Exactly solvable pieces for the spin-5/2 Heisenberg model on the line graph of the kagome lattice, J = (1, 1, 1)

Spins 5/2 sit on the infinite line graph of the kagome lattice (a site on each of its bonds, with two sites joined if those bonds meet). Its 2D cell has six sites (A1 to A6), and A2(0,1) is A2 shifted by (0,1) cells. Each cell's 18 bonds form three symmetry classes:
class 1, J₁ = 1: A1–A3, A1–A5, A2–A4, A2–A6, A3–A5, A4–A6 (making triangles)
class 2, J₂ = 1: A1–A2, A1–A2(0,1), A3–A4, A3–A4(1,0), A5–A6(1,0), A5–A6(0,1) (making chains)
class 3, J₃ = 1: A1–A4, A1–A6(0,1), A2–A3, A2–A5(0,−1), A3–A6(1,0), A4–A5(−1,0) (making hexagons)
H = Σ J Sᵢ·Sⱼ counts each bond once, with ħ = 1. Bound the ground-state energy per site, e.

Decimal bounds are rounded outwards (lower ones down, upper ones up). Gaps and percentages come from the printed numbers.

Let cₖ be the mean of ⟨S·S⟩ over class k. The classes have 1, 1 and 1 bonds per site, so e = c₁ + c₂ + c₃. An operator inequality on a small piece, averaged over its symmetry copies, constrains c₁, c₂ and c₃ in any state. Minimizing e under such constraints gives a lower bound. A piece's sites are numbered as listed, and a sum of spins shares its letter with its quantum number.

Single bonds allow −35/4 ≤ c₁, c₂, c₃ ≤ 25/4, so e ≥ −105/4, with the optimum c = (−35/4, −35/4, −35/4).

Stars.
(a) On the six-arm star {A1, A2, A3, A4, A5, A2(0,1), A6(0,1)}, K = S₂+…+S₇ and T = S₁+K give S₁·K = (1/2)T(T+1) − (1/2)K(K+1) − 35/8, with minimum −40 at (K, T) = (15, 25/2) (next −75/2 at (14, 23/2), then −35 at (13, 21/2)). Its bonds 1–3, 1–5 (class 1), 1–2, 1–6 (class 2) and 1–4, 1–7 (class 3) give 2c₁ + 2c₂ + 2c₃ ≥ −40, which the last optimum's −105/2 violates.
By (a), e = (1/2)(2c₁ + 2c₂ + 2c₃) ≥ −20, now at c = (−25/4, −25/4, −15/2).

Simplices.
(b) On the tetrahedron {A1, A2, A3, A4}, T = S₁+S₂+S₃+S₄ gives S₁·S₂ + S₁·S₃ + S₁·S₄ + S₂·S₃ + S₂·S₄ + S₃·S₄ = (1/2)T(T+1) − 35/2, with minimum −35/2 at T = 0 (next −33/2 at 1, then −29/2 at 2). Its bonds 1–3, 2–4 (class 1), 1–2, 3–4 (class 2) and 1–4, 2–3 (class 3) give 2c₁ + 2c₂ + 2c₃ ≥ −35/2, which the last optimum's −40 violates.
By (b), e = (1/2)(2c₁ + 2c₂ + 2c₃) ≥ −35/4, now at c = (−17/4, 3, −15/2).

Complete multipartite pieces.
(c) On the complete bipartite graph of 2 + 3 sites {A1, A3, A2, A4, A5}, K = S₁+S₂, L = S₃+S₄+S₅ and T = K+L give K·L = (1/2)T(T+1) − (1/2)L(L+1) − (1/2)K(K+1), with minimum −85/2 at (K, L, T) = (5, 15/2, 5/2) (next −39 at (5, 15/2, 7/2)). Its bonds 1–5, 2–5 (class 1), 1–3, 2–4 (class 2) and 1–4, 2–3 (class 3) give 2c₁ + 2c₂ + 2c₃ ≥ −85/2, which the last optimum's −35/2 satisfies.
They gain nothing, as c = (−17/4, 3, −15/2) still satisfies all 5 inequalities kept for these pieces. The others aren't listed here.

Pieces with weighted inner bonds gain nothing, as c = (−171/44, 61/44, −25/4) has the same energy and satisfies the earlier ones and all 458 inequalities kept for these pieces, which aren't listed here.

Trial states give upper bounds.
Put A2, A4 and A6 down and A1, A3 and A5 up in every cell. Then 0 of 6, 6 of 6 and 6 of 6 bonds are antiparallel, so c = (25/4, −25/4, −25/4) and e ≤ −25/4 = −6.25.
On each antiparallel bond, with i up and j down, now apply exp(−2iθ SˣᵢSʸⱼ), and write s = sin θ, u = cos θ. These gates commute, and a partner of spin S shortens a site's mean spin by u^(2S). Summing 2S over a site's partners gives m = 20. With g = uᵐ⁻¹, a gated bond's ⟨S·S⟩ is multiplied by gᵢgⱼ + s(gᵢ + gⱼ), and any other's by u^(2S) for each partner that its ends don't share:
  c₁ = (25/4)u²⁰
  c₂ = −(25/4)u³⁸ − (25/2)su¹⁹
  c₃ = −(25/4)u³⁸ − (25/2)su¹⁹
At s = 0.07, c ≈ (5.95042, −6.52819, −6.52819) and e ≤ −7.1059.
Or isolate the braced square {A1, A3, A2, A5} and the bond {A4, A6}, repeated in every cell. Rotation-averaged ground states make all other bonds vanish. On {A1, A3, A2, A5}, K = S₃+S₄ and T = S₁+S₂+K give S₁·S₂ + S₁·K + S₂·K = (1/2)T(T+1) − (1/2)K(K+1) − 35/4, with minimum −95/4 at (K, T) = (5, 0). So e ≤ (−95/4 − 35/4)/6 = −65/12 < −5.4166.

Each row keeps the pieces above it, except in the last column. Gaps run from the exact fractions above to the −7.1059 of the gated state, relative to its magnitude.
pieces added | inequalities kept for these pieces (the strongest for each left side) | e ≥ | gap | e ≥ from these and single bonds
single bonds | 6 | −26.2500 | 269% | −26.2500
stars | 16 | −20.0000 | 181% | −20.0000
simplices | 2 | −8.7500 | 23% | −8.7500
complete multipartite pieces | 5 | −8.7500 | 23% | −21.2500
pieces with weighted inner bonds | 458 | −8.7500 | 23% | −8.7500
The last column also rests on:
  12c₁ + 12c₂ + 12c₃ ≥ −105, from weights 7 (2–3, 2–4, 3–4) and 5 (1–2, 1–3, 1–4) on the tetrahedron {A1, A2, A3, A4}
  for complete multipartite pieces, e = (1/2)(2c₁ + 2c₂ + 2c₃) ≥ −85/4
  for pieces with weighted inner bonds, e = (1/12)(12c₁ + 12c₂ + 12c₃) ≥ −35/4
Of the inequalities kept in all rows together, 477 aren't printed above, as no bound in the table needs them.

So −8.7500 ≤ e ≤ −7.1059.

Varying J₂ alone also uses:
  2c₂ ≥ −15, from equal weights on the two-arm star {A1, A2, A2(0,1)}
  2c₃ ≥ −15, from equal weights on the two-arm star {A1, A4, A6(0,1)}
  17c₁ + 12c₃ ≥ −595/4, from weights 6 (1–2, 1–3, 1–4, 1–5) and 5 (4–5) on the 5-site piece {A1, A4, A6(0,1), A3, A5}
  12c₁ + 19c₂ + 12c₃ ≥ −595/4, from weights 7 (1–2, 1–3, 1–4, 1–5) and 5 (3–4, 3–5, 4–5) on the 5-site piece {A1, A2(0,1), A2, A3, A4}
  12c₁ + 12c₂ + 19c₃ ≥ −595/4, from weights 7 (1–2, 1–3, 1–4, 1–5) and 5 (3–4, 3–5, 4–5) on the 5-site piece {A1, A6(0,1), A2, A3, A4}
  38c₁ + 16c₂ + 16c₃ ≥ −451/2, from weights 11 (1–2, 4–5) and 8 (1–3, 1–4, 1–5, 2–3, 2–4, 2–5) on the 5-site piece {A1, A3, A5, A2, A4}
The bound is then a broken line:
J₂ | optimal c | e ≥
0 to 60/179 | (−235/68, 2395/816, −15/2) | −745/68 + (2395/816)J₂
60/179 to 188/265 | (−5143/1268, 11103/5072, −2108/317) | −13575/1268 + (11103/5072)J₂
188/265 to 1 | (−171/44, 61/44, −25/4) | −223/22 + (61/44)J₂
1 to 19/12 | (−171/44, −25/4, 61/44) | −5/2 − (25/4)J₂
19/12 to 2 | (−235/68, −15/2, 2395/816) | −25/48 − (15/2)J₂